Particular solutions in a notched hexagon

The vertices are A(0, 0), B(6, 0), C(8, 2), D(4, 7), E(3, 1) and F(2, 7), anticlockwise. Enclose the lowest eigenvalues of the continuum −∇² with hard walls.

Bounds are rounded outwards (lower ones down, upper ones up), and the relative error ε is rounded up.

In polar coordinates about a corner, with θ = 0 on the next side and continuous across the polygon, write [ν] = J_ν(1.03r) sin νθ. If ν is a multiple of 180°/angle, this vanishes on both adjacent sides. The sum u of the terms below solves −∇²u = 1.03²u exactly, and is fitted to be small on the walls. Every fit starts from an accurate finite-element estimate of the level.

corner | angle | terms | r, θ at (5, 2.5) | value there
A | 74.05° | 0.14[2.431] | 5.590, 26.6° | −0.003
B | 135° | 0.86[4/3] + 0.1[8/3] − 1.08[4] | 2.693, 66.8° | 0.539
C | 96.34° | 0.09[1.868] − 0.22[3.737] | 3.041, 41.9° | 0.026
D | 48.12° | −0.88[3.740] | 4.610, 22.0° | −0.349
E | 341.08° | 0.05[0.528] − 1.21[1.055] + 1.24[1.583] + 0.64[2.111] − 0.37[2.639] − 1.16[3.166] + 0.44[3.694] + 0.36[4.222] | 2.500, 297.4° | 0.823
F | 25.41° | 3.12[7.084] | 5.408, 49.6° | −0.039

side | u at its midpoint, corner by corner | proved bound on its size along the side
AB | 0.073 + 0.0001 − 0.261 + 0.129 ≈ −0.059 | 0.070
BC | −0.014 − 0.064 − 0.463 + 0.567 = 0.026 | 0.032
CD | −0.039 − 0.063 + 0.081 + 0.036 = 0.015 | 0.029
DE | 0.008 + 0.147 − 0.090 − 0.015 = 0.050 | 0.052
EF | 0.023 − 0.146 − 0.083 + 0.191 = −0.015 | 0.039
FA | −0.396 − 0.016 + 0.316 + 0.108 = 0.012 | 0.039

On the disc of radius 1.7 about (5, 2.5), the angular mean of u is 0.997 J₀(1.03r), whose square integrates to 0.997²π×1.7²(J₀² + J₁²), with J₀ = 0.368 and J₁ = 0.580 at the rim. So ‖u‖ ≥ 2.06. Then ε = (wall maximum)√area/‖u‖ ≤ 0.070√31/2.06 ≤ 0.19, and Moler–Payne puts a level between 1.03²/(1 ± ε), in [0.89, 1.31]. It is λ₁, since finite elements prove λ₂ ≥ 2.30. Longer sums, with the wavenumber refitted, give:

terms | relative error ε | lower | upper | time
24 | 0.046 | 1.03 | 1.14 | 0.4 s
32 | 0.0062 | 1.079 | 1.093 | 0.5 s
40 | 0.0046 | 1.0811 | 1.0912 | 0.6 s
48 | 0.0017 | 1.0843 | 1.0881 | 0.7 s

With one corner left out and all 40 terms placed at the others, ε is useless without E (ν = 0.528), 0.035 without B (ν = 4/3), 0.0043 without D (ν = 3.740), 0.0043 without F (ν = 7.084), 0.0038 without A (ν = 2.431) and 0.0035 without C (ν = 1.868).

Higher levels are enclosed in the same way, and numbered by finite-element bounds on their neighbours.

level | the one before ≤ | the next ≥ | ε, 48 terms | enclosure
2 | 1.09 | 2.46 | 0.0043 | 2.325 to 2.346
3 | 2.34 | 2.83 | 0.0073 | 2.486 to 2.524
4 | 2.51 | 3.90 | 0.0071 | 2.862 to 2.904